Is there a gap in a qutrit chain with the moves 02 ↔ 11 and 12 ↔ 21?

Each site of an infinite chain has the states |0⟩, |1⟩, |2⟩, and H = Σhᵢ, where hᵢ acts on 2 consecutive sites as P₁ + P₂ + (1/2)P₃, with orthogonal projectors on
P₁: |02⟩ − 3|11⟩
P₂: |12⟩ − 2|21⟩
P₃: |01⟩
Bound Δ, the infimum of the positive spectrum over all finite defects and domain walls between zero-energy states.

All bounds are rounded outwards (lower ones down, upper ones up). The percentage width comes from the printed bounds.

The moves conserve the count N(1) + 2N(2). Up to period 3, the repeating patterns on which no term acts are 0 and 2.

Upper bounds. H maps a finite defect in such patterns only to other shapes and positions of it, and any positive level among these is at least Δ (z is the Bloch phase per step, tried at ±1). A search of hundreds of defects for low levels gave these examples:
- …000 201 000… and …000 1101 000… form a closed class, which stays in place. On it 10H = [[6,−3], [−3,19]]. Here the lowest level is (25 − √205)/20 ≤ 0.5342.
- …222 1 222… only hops, in steps of 1. On it 5H = 5 − 2z − 2z⁻¹. At z = 1 this is 1/5.
- …000 2 000… and …000 11 000… form a closed class, which stays in place. On it 10H = [[1,−3], [−3,14]]. Here the lowest level is (15 − √205)/20 ≤ 0.03411.

On 3 sites, h₁+h₂ splits the strings on which it acts into connected classes:
001 (and 3 more with this spectrum): 1/2
002 011: [[1,−3], [−3,14]]/10, characteristic polynomial 20x² − 30x + 1, eigenvalues (15 − √205)/20, (15 + √205)/20
012 021 102 111: [[7,−4,0,0], [−4,9,0,−3], [0,0,1,−3], [0,−3,−3,18]]/10, characteristic polynomial 1000x⁴ − 3500x³ + 3510x² − 965x + 36, eigenvalues 0.0441, 0.368, 1.14, 1.95
020 110 (and 1 more with this spectrum): [[1,−3], [−3,9]]/10, eigenvalues 0, 1
022 112 121 202 211: [[1,−3,0,0,0], [−3,11,−4,0,0], [0,−4,10,0,−4], [0,0,0,1,−3], [0,0,−4,−3,17]]/10, characteristic polynomial x(1250x⁴ − 5000x³ + 6175x² − 2350x + 87), eigenvalues 0, 0.0414, 0.624, 1.38, 1.96
122 212 221: [[1,−2,0], [−2,5,−2], [0,−2,4]]/5, eigenvalues 0, 3/5, 7/5

Lower bounds. Let εₘ be the least nonzero level of m consecutive terms with open ends. Terms more than 1 apart commute, so their products are ≥ 0, and ‖h‖ ≤ 1. Squaring the block and adding its translates, as Knabe did, then gives Δ ≥ (mεₘ − 1)/(m − 1), which no length below makes positive. More flexibly, a semidefinite program makes Σᵢⱼhᵢhⱼ/(m − |i − j|) − γΣhᵢ/m + Y⊗1 − 1⊗Y ≥ 0 on the block, where Y acts on the excited states of m − 1 terms, within each class of strings that they connect. Over all translates Y cancels and only distant products are missing, so H² ≥ γH and Δ ≥ γ.
m | largest matrix | εₘ ≥ | in the class of | unknowns in Y | γ | seconds
2 | 5 | 0.0341 | 002 | 3 | fails (≈ −0.90) | 0.02
3 | 12 | 0.0341 | 0002 | 32 | fails (≈ −0.060) | 0.06
4 | 30 | 0.0341 | 00002 | 227 | 0.00948 | 0.4
5 | 76 | 0.0341 | 000002 | 1508 | 0.0286 | 3
6 | 196 | 0.0341 | 0000002 | – | not run | 0.2

What mattered at m = 5. Each version of that inequality is limited by a worst block state (uncertified), whose products at distance 0, 1, … add up to about the best γ, in units of its energy. With Y = 0 it has 13, 28, 28, 22, 9% of its energy on successive terms, whereas Y forces equal shares.
version | % of its energy in the leading parts of h | products by distance | γ
Y = 0 | P₂: 64, P₁: 36 | 1.000, −1.203, ≈0, ≈0, ≈0 | none
no products beyond distance 1 | P₂: 64, P₁: 36 | 1.000, −1.208 | none
full | P₂: 62, P₁: 38 | 1.0000, −1.0024, 0.0294, 0.0016, 0.0001 | 0.0286

So 0.0286 ≤ Δ ≤ 0.03411, a width of 16% of the upper bound.